Density-matrix conditions for a seven-site cluster with 12 bonds in the Hubbard model

The seven sites have one orbital each, and the 12 bonds are 1–2–3, 4–5–6, 1–3, 1–4, 1–5, 1–6, 1–7, 4–6, 4–7 and 5–7. The Hamiltonian is H = −t Σ hᵢⱼ + U Σ nᵢ↑nᵢ↓, where hᵢⱼ = Σσ (c†ᵢσ cⱼσ + h.c.) hops along a bond. Here t = 1 and U = 4, so energies are in units of t.

We bound E₀, the lowest energy of this finite lattice model with four electrons and any spin, by minimizing ⟨H⟩ under conditions that every two-electron density matrix obeys. The dual solutions are verified in interval arithmetic.

Bounds are rounded outwards (lower ones down, upper ones up). Gaps, gains and their percentages come from the printed numbers, and those marked ≤ are rounded up.

The one-electron levels are −3.828, −1.414, 0, 1 (twice), 1.414 and 1.828, so four free electrons close a shell below a gap of 1.414. The best determinant found, which breaks spin symmetry with |n↑ − n↓| up to 0.51, gives E₀ ≤ −8.0306 and a Lanczos vector of spin 0 over 441 determinants gives E₀ ≤ −8.7387, a correlation energy of 0.7081.

Averaged over spin rotations and the eight permutations of the sites that preserve H, the one- and two-electron density matrices have 191 distinct entries, which fix ⟨H⟩ and are tied by ⟨Σnᵢ⟩ = 4 and ⟨c†c(Σnᵢ − 4)⟩ = 0. Condition D asks for ⟨A†A⟩ ≥ 0 for every combination A of products cc, which gives blocks of 28 singlet and 21 triplet pairs. Alone, it lets all 6 electron pairs take the ground state of two electrons with the one-body terms divided by 3. That energy is at least −2.2172 for a singlet and −1.7476 for a triplet, so E₀ ≥ 6×(−2.2172) = −13.3032. This puts 3.76 electrons in one orbital.

Q does the same for c†c†, and G for c†c less a constant, with 49 charge and 49 spin operators. T1 and T2 ask for ⟨A†A + AA†⟩ ≥ 0 with A made of ccc or of c†cc, in which three-electron terms cancel; T2 has 343 spin-½ and 147 spin-3/2 operators. Symmetry splits the blocks further.

conditions | largest block | seconds | E₀ ≥ | gap/correlation energy
DQ | 13 | 0.06 | −9.271 | 75%
DG | 19 | 0.1 | −8.8047 | 9.3%
DQG | 19 | 0.1 | −8.7800 | 5.8%
DQG + T1 | 32 | 0.2 | −8.7646 | 3.7%
DQG + T2 terms within a bond | 34 | 0.2 | −8.7775 | 5.5%
DQG + T2 terms on any two sites | 49 | 0.3 | −8.7641 | 3.6%
DQG + T1 + T2 | 100 | 1.4 | −8.7403 | 0.23%

The optima found violate the missing conditions by these lowest eigenvalues, for A with a unit vector of coefficients over distinct products of spin orbitals.

optimum | Q (singlet, triplet) | G (charge, spin) | T1 (spin ½, 3/2) | T2 (spin ½, 3/2)
D | −0.93, −0.93 | −0.35, −3.8 | −0.96, −0.96 | −3.8, −3.8
DQ | imposed | −0.052, −0.12 | −0.041, −0.027 | −0.13, −0.14
DG | −0.018, ≥ 0 | imposed | −0.019, ≥ 0 | −0.031, −0.0089
DQG | imposed | imposed | −0.0076, −0.00096 | −0.013, −0.0075
DQG + T1 | imposed | imposed | imposed | −0.0058, −0.0053

A most violated T2 operator at the DQG optimum has 3%, 66% and 31% of its weight on one, two and three sites. Of the 0.0397 that T1 and T2 gain together, T1 alone brings 39% and T2 within bonds 6%. Taking one block out of DQG lowers its unrounded bound by 0.467 for D's singlets, 0.193 for G's spin block, 0.025 for Q's singlets, 0.005 for G's charge block and 0.002 for D's triplets, and by under 0.001 for Q's triplets. Some of the uncertified optimal moments compare with the symmetry-averaged trial state's as follows.

moment | DQ | DQG | all five | trial state
⟨n₁⟩ | 0.680 | 0.654 | 0.642 | 0.642
⟨n₂⟩ | 0.753 | 0.795 | 0.802 | 0.803
⟨n₄⟩ | 0.529 | 0.508 | 0.508 | 0.508
⟨n₆⟩ | 0.378 | 0.370 | 0.369 | 0.368
⟨n₁↑n₁↓⟩ | 0.027 | 0.055 | 0.064 | 0.064
⟨n₂↑n₂↓⟩ | 0.047 | 0.059 | 0.062 | 0.063
⟨n₄↑n₄↓⟩ | 0.010 | 0.033 | 0.034 | 0.034
⟨n₆↑n₆↓⟩ | 0.002 | 0.013 | 0.014 | 0.014
⟨h₁₂⟩ | 0.998 | 0.956 | 0.968 | 0.968
⟨h₁₄⟩ | 0.548 | 0.592 | 0.591 | 0.591
⟨h₁₆⟩ | 0.519 | 0.550 | 0.546 | 0.545
⟨h₂₃⟩ | 1.398 | 1.339 | 1.352 | 1.354
⟨h₄₅⟩ | 0.964 | 0.970 | 0.974 | 0.975
⟨S₁·S₂⟩ | −0.184 | −0.125 | −0.120 | −0.120
⟨S₁·S₄⟩ | −0.059 | −0.044 | −0.040 | −0.040
⟨S₁·S₆⟩ | −0.043 | −0.037 | −0.033 | −0.033
⟨S₂·S₃⟩ | −0.376 | −0.361 | −0.374 | −0.374
natural occupation 1 | 1.946 | 1.956 | 1.954 | 1.954
natural occupation 2 | 1.859 | 1.831 | 1.851 | 1.854
natural occupation 3 | 0.054 | 0.126 | 0.126 | 0.126
natural occupation 4 | 0.047 | 0.034 | 0.021 | 0.021

As the electron number N varies, the first three rungs give these lower bounds.

N | best determinant | trial spin | E₀ ≤ | DQ | DG | DQG | last gap/correlation energy
2 | −6.92679 | 0 | −7.11419 | −7.11420 | −7.11420 | −7.11420 | ≤0.01%
3 | −8.066 | 1/2 | −8.313 | −8.526 | −8.345 | −8.334 | 8.5%
4 | −8.0306 | 0 | −8.7387 | −9.271 | −8.8047 | −8.7800 | 5.8%
5 | −7.493 | 1/2 | −8.263 | −9.219 | −8.450 | −8.433 | 22%
6 | −5.827 | 0 | −6.626 | −7.977 | −7.072 | −7.005 | 47%